Relaxation rate of the Fredrickson–Andersen chain with additive rates

In equilibrium the sites of an infinite chain independently hold 0 or 1, with probabilities 9/25 and 16/25. Site i is redrawn at a rate equal to the number of the sets {i − 1} and {i + 1} that hold only 1's. Bound the generator's gap Δ.

All bounds are rounded outwards (lower ones down, upper ones up). The percentage width comes from the printed bounds.

Minus the generator is H = Σhᵢ, where hᵢ = g(1 − average over site i), and the rate g depends on the context, which is written with a dot for that site. A site with 1 on its right is always mobile, so that string can spread to free any site, and only constants are invariant.

On 2 free sites (in parentheses) between fixed ones, the nonzero blocks of H are
0(00,01,10,11)1 (and 1 more with this spectrum): [[16,−16,0,0], [−9,25,0,−16], [0,0,32,−32], [0,−9,−18,27]]/25, characteristic polynomial x(625x³ − 2500x² + 2819x − 800), eigenvalues 0, 0.430, 1.32, 2.24
0(01,10,11)0: [[16,0,−16], [0,16,−16], [−9,−9,18]]/25, eigenvalues 0, 16/25, 34/25
1(00,01,10,11)1: [[32,−16,−16,0], [−9,41,0,−32], [−9,0,41,−32], [0,−18,−18,36]]/25, characteristic polynomial x(25x − 41)(25x² − 109x + 100), eigenvalues 0, 1.31, 41/25, 3.05

On 3 free sites, the slowest blocks of H are
0(000,001,010,011,100,101,110,111)1 (and 1 more with this spectrum): [[16,−16,0,0,0,0,0,0], [−9,25,0,−16,0,0,0,0], [0,0,48,−32,0,0,−16,0], [0,−9,−18,43,0,0,0,−16], [0,0,0,0,32,−16,−16,0], [0,0,0,0,−9,41,0,−32], [0,0,−9,0,−9,0,50,−32], [0,0,0,−9,0,−18,−18,45]]/25, eigenvalues 0, 0.276, 0.823, 1.36, 1.44, …
0(001,010,011,100,101,110,111)0: [[16,0,−16,0,0,0,0], [0,32,−16,0,0,−16,0], [−9,−9,34,0,0,0,−16], [0,0,0,16,0,−16,0], [0,0,0,0,32,0,−32], [0,−9,0,−9,0,34,−16], [0,0,−9,0,−18,−9,36]]/25, characteristic polynomial x(5x − 2)(5x − 8)(625x² − 1500x + 608)(625x² − 2250x + 1568), eigenvalues 0, 2/5, (30 − 2√73)/25, (45 − √457)/25, 8/5, …

A short certificate, checked exactly, is M = 0.2{h₁,h₂} + 0.6{h₂,h₃} + 0.2{h₃,h₄} + 0.5{h₁,h₃} + 0.5{h₂,h₄} + {h₁,h₄} + ΣᵢΣ_P aᵢ(P) g(P) Pᵢ ≥ 0, where h = Σg(P) P, with one projector P for each context:
context | g | a₁, a₂, a₃, a₄ | g − Σa
0·1 | 1 | 0.1, 0.4, 0.35, 0.11 | 0.04
1·0 | 1 | 0.1, 0.35, 0.4, 0.11 | 0.04
1·1 | 2 | 0.2, 0.8, 0.8, 0.16 | 0.04
The anticommutators have total weight 1 at each distance up to 3, as in H², and farther terms commute and have products ≥ 0. So the translates of M add up to at most H² − 0.04H, and Δ ≥ 0.04.

Upper bounds. A test function Σₓe^(ikx)uₓ gives Δ ≤ f/S, its Dirichlet form over its variance, per site. Below, [w] is 1 where the string w occurs and 0 elsewhere. For u = [000000] at k = 0, f sums probability × rate × |change|² over one direction of each move that contributes: 00000(1→0)1 0.002477 × 9/25 × 1; 1(1→0)00000 0.002477 × 9/25 × 1. S is the Fourier sum of the covariances at all distances, and both come from unrounded values. The best few distinct bounds from each length of string, with k the best multiple of π/2 or π/3 for each u:
u | mean | covariance at distance 0, 1, … | k | S | f | Δ ≤
[0] | 9/25 | 144/625 | 0 | 144/625 | 4608/15625 | 32/25
[00] | 81/625 | 0.113, 0.0299 | 0 | 67392/390625 | 41472/390625 | 8/13
[01] | 144/625 | 0.177, −0.0531 | π | 0.283 | 0.401 | 1.42
[000] | 729/15625 | 0.0445, 0.0146, 0.00387 | 0 | 3977424/48828125 | 373248/9765625 | 160/341
[001] | 0.0829 | 0.0761, −0.00688, −0.00688 | π/3 | 0.0761 | 0.0871 | 1.15
[0000] | 0.0168 | 0.0165, 0.00576, 0.00189, 0.000502 | 0 | 0.03284 | 0.01376 | 0.420
[00000] | 0.00605 | 0.00601, 0.00214, 0.000747, 0.000246, … | 0 | 0.0124 | 0.00495 | 0.400
[000000] | 0.00218 | 0.00217, 0.000779, 0.000277, 0.0000968, … | 0 | 0.004559 | 0.001783 | 0.392
Optimizing u on 2, 3, 7, 9 sites (2, 4, 64, 256 parameters, 0.4 s) gives Δ ≤ 0.615, 0.426, 0.263, 0.241 at k = 0.

Lower bounds. Let εₘ be the least nonzero level of m consecutive terms with the worst fixed boundary. Terms more than 1 apart commute, so their products are ≥ 0, and ‖h‖ ≤ 2. Squaring the block and adding its translates, as Knabe did, then gives Δ ≥ (mεₘ − 2)/(m − 1), which no length below makes positive. More flexibly, a semidefinite program makes Σᵢⱼhᵢhⱼ/(m − |i − j|) − γΣhᵢ/m + Y⊗1 − 1⊗Y ≥ 0 on the block, where Y acts on the excited states of m − 1 terms, within each class of strings that they connect. Over all translates Y cancels and only distant products are missing, so H² ≥ γH and Δ ≥ γ.
m | largest matrix | εₘ ≥ | that boundary | unknowns in Y | γ | seconds
2 | 4 | 0.4303 | 0…1 | 3 | fails (≈ −0.20) | 0.01
3 | 8 | 0.2761 | 0…1 | 21 | 0.0722 | 0.03
4 | 16 | 0.2109 | 0…1 | 105 | 0.0926 | 0.04
5 | 32 | 0.1765 | 0…1 | 465 | 0.0952 | 0.1
6 | 64 | 0.1559 | 0…1 | 1953 | 0.0959 | 2
7 | 128 | 0.1425 | 0…1 | 8001 | 0.0961 | 72
8 | 256 | 0.1333 | 0…1 | – | not run | 0.1

What mattered at m = 6. Each version of that inequality is limited by a worst block state (uncertified), whose products at distance 0, 1, … add up to about the best γ, in units of its energy. With Y = 0 it has 6, 18, 26, 26, 18, 6% of its energy on successive terms (averaged over degenerate states), whereas Y forces equal shares.
version | % of its energy in the leading contexts | products by distance | γ
Y = 0 | 0·1: 48, 1·0: 48, 1·1: 4 | 1.033, −1.096, 0.055, 0.002, 0.0001, ≈0 | none
no products beyond distance 1 | 0·1: 46.5, 1·0: 46.5, 1·1: 7.0 | 1.0702, −1.0578 | 0.0123
full | 0·1: 48.6, 1·0: 48.6, 1·1: 2.8 | 1.0283, −0.9784, 0.0448, 0.0011, 0.0001, ≈0 | 0.0959

So 0.0961 ≤ Δ ≤ 0.241, a width of 60% of the upper bound.